Solvable potentials from below for a quadratic-plus-cubic potential in three dimensions

(a) A particle in three dimensions has H = −∇² + V with V = 9r³ + r²/4 (ħ²/2m = 1). E₀ < E₁ < … are its levels among radial states. Bound the first levels from below, each by its own solvable potential, and enclose the spacing E₁ − E₀.
(b) As in (a), with V = 9r³ + r².

Bounds are rounded outwards (lower ones down, upper ones up). Percentages and bounds on E₁ − E₀ come from the rounded numbers as printed.

(a) Here ∇²ψ = ψ″ + 2ψ′/r, with weight r².

By the min–max principle, V ≥ V₀ + C everywhere puts each level at least C above the matching level of V₀. The best V₀ can differ for each n.

Level n = 0. The harmonic potential V₀ = 9r² has levels eₙ = 3(4n + 3). Since
  V − V₀ + 5/4 = 9r³ − 35r²/4 + 5/4 = (r − 2/3)²(9r + 9/4) + (r − 1/2)² ≥ 0
min–max gives E₀ ≥ 9 − 5/4 = 31/4.

Level n = 1. The harmonic potential V₀ = 49r²/4 has levels eₙ = (7/2)(4n + 3). Since
  V − V₀ + 256/81 = 9r³ − 12r² + 256/81 = (r − 8/9)²(9r + 4) ≥ 0
min–max gives E₁ ≥ 49/2 − 256/81 = 3457/162.

Level n = 2. The harmonic potential V₀ = 16r² has levels eₙ = 4(4n + 3). Since
  V − V₀ + 43/6 = 9r³ − 63r²/4 + 43/6 = (r − 7/6)²(9r + 21/4) + 1/48 ≥ 0
min–max gives E₂ ≥ 44 − 43/6 = 221/6.

Upper bounds. The eigenvalues of H on any two-dimensional subspace, its Ritz values, lie above E₀ and E₁ in turn. Take φ = r² e^(−5r) and the orthogonal χ = (r − 7/10)φ. Matrix elements are taken as (g, Hh) = ∫(g′h′ + Vgh). Averaging over the normalized φ², ⟨rⁿ⁺¹⟩/⟨rⁿ⟩ = (n + 7)/10, so ⟨1/r²⟩ = 10/3, ⟨1/r⟩ = 5/3, ⟨r⟩ = 7/10, ⟨r²⟩ = 14/25, ⟨r³⟩ = 63/125, ⟨r⁴⟩ = 63/125 and ⟨r⁵⟩ = 693/1250. Then
  (φ, Hφ) = ⟨9r³ + r²/4 + 25 − 20/r + 4/r²⟩ = 567/125 + 7/50 + 25 − 100/3 + 40/3 = 2419/250
  (φ, Hχ) = ⟨9r⁴ − 121r³/20 − 7r²/40 + 25r − 85/2 + 20/r − 14/(5r²)⟩ = 567/125 − 7623/2500 − 49/500 + 35/2 − 85/2 + 100/3 − 28/3 = 243/625
  (χ, Hχ) = ⟨9r⁵ − 247r⁴/20 + 203r³/50 + 10049r²/400 − 65r + 225/4 − 91/(5r) + 49/(25r²)⟩ = 6237/1250 − 15561/2500 + 12789/6250 + 70343/5000 − 91/2 + 225/4 − 91/3 + 98/15 = 45751/25000
  ‖χ‖² = ⟨r² − 7r/5 + 49/100⟩ = 14/25 − 49/50 + 49/100 = 7/100
The Ritz values solve (E − 2419/250)(E − 45751/1750) = 236196/109375, so E₀ ≤ 15671/875 − √((14409/1750)² + 236196/109375) < 9.6 and E₁ ≤ 15671/875 + √((14409/1750)² + 236196/109375) < 26.3.

So 7.7 ≤ E₀ ≤ 9.6 and 21.3 ≤ E₁ ≤ 26.3, which gives 11.7 ≤ E₁ − E₀ ≤ 18.6. Numerically (not certified) the levels are 8.42, 23.15 and 39.74, so the lower bounds 7.7, 21.3 and 36.8 miss by 4.9%, 13% and 20% of the first spacing.

(b) Level n = 0. The harmonic potential V₀ = 100r²/9 has levels eₙ = (10/3)(4n + 3). Since
  V − V₀ + 61/32 = 9r³ − 91r²/9 + 61/32 = (r − 3/4)²(9r + 61/18) + r/48 ≥ 0
min–max gives E₀ ≥ 10 − 61/32 = 259/32.

Level n = 1. The harmonic potential V₀ = 121r²/9 has levels eₙ = (11/3)(4n + 3). Since
  V − V₀ + 11/3 = 9r³ − 112r²/9 + 11/3 = 9r(r − 1)² + (50/9)(r − 81/100)² + 13/600 ≥ 0
min–max gives E₁ ≥ 77/3 − 11/3 = 22.

Level n = 2. The harmonic potential V₀ = 16r² has levels eₙ = 4(4n + 3). Since
  V − V₀ + 500/81 = 9r³ − 15r² + 500/81 = (r − 10/9)²(9r + 5) ≥ 0
min–max gives E₂ ≥ 44 − 500/81 = 3064/81.

Upper bounds. Take φ = r² e^(−5r) and the orthogonal χ = (r − 7/10)φ. Averaging over the normalized φ², ⟨rⁿ⁺¹⟩/⟨rⁿ⟩ = (n + 7)/10, so ⟨1/r²⟩ = 10/3, ⟨1/r⟩ = 5/3, ⟨r⟩ = 7/10, ⟨r²⟩ = 14/25, ⟨r³⟩ = 63/125, ⟨r⁴⟩ = 63/125 and ⟨r⁵⟩ = 693/1250. Then
  (φ, Hφ) = ⟨9r³ + r² + 25 − 20/r + 4/r²⟩ = 567/125 + 14/25 + 25 − 100/3 + 40/3 = 1262/125
  (φ, Hχ) = ⟨9r⁴ − 53r³/10 − 7r²/10 + 25r − 85/2 + 20/r − 14/(5r²)⟩ = 567/125 − 3339/1250 − 49/125 + 35/2 − 85/2 + 100/3 − 28/3 = 591/1250
  (χ, Hχ) = ⟨9r⁵ − 58r⁴/5 + 301r³/100 + 2549r²/100 − 65r + 225/4 − 91/(5r) + 49/(25r²)⟩ = 6237/1250 − 3654/625 + 18963/12500 + 17843/1250 − 91/2 + 225/4 − 91/3 + 98/15 = 11779/6250
  ‖χ‖² = ⟨r² − 7r/5 + 49/100⟩ = 14/25 − 49/50 + 49/100 = 7/100
The Ritz values solve (E − 1262/125)(E − 23558/875) = 349281/109375, so E₀ ≤ 16196/875 − √((7362/875)² + 349281/109375) < 9.91 and E₁ ≤ 16196/875 + √((7362/875)² + 349281/109375) < 27.12.

So 8.09 ≤ E₀ ≤ 9.91 and 22.00 ≤ E₁ ≤ 27.12, which gives 12.09 ≤ E₁ − E₀ ≤ 19.03. Numerically (not certified) the levels are 8.755, 23.807 and 40.680, so the lower bounds 8.09, 22.00 and 37.82 miss by 4.4%, 12% and 19% of the first spacing.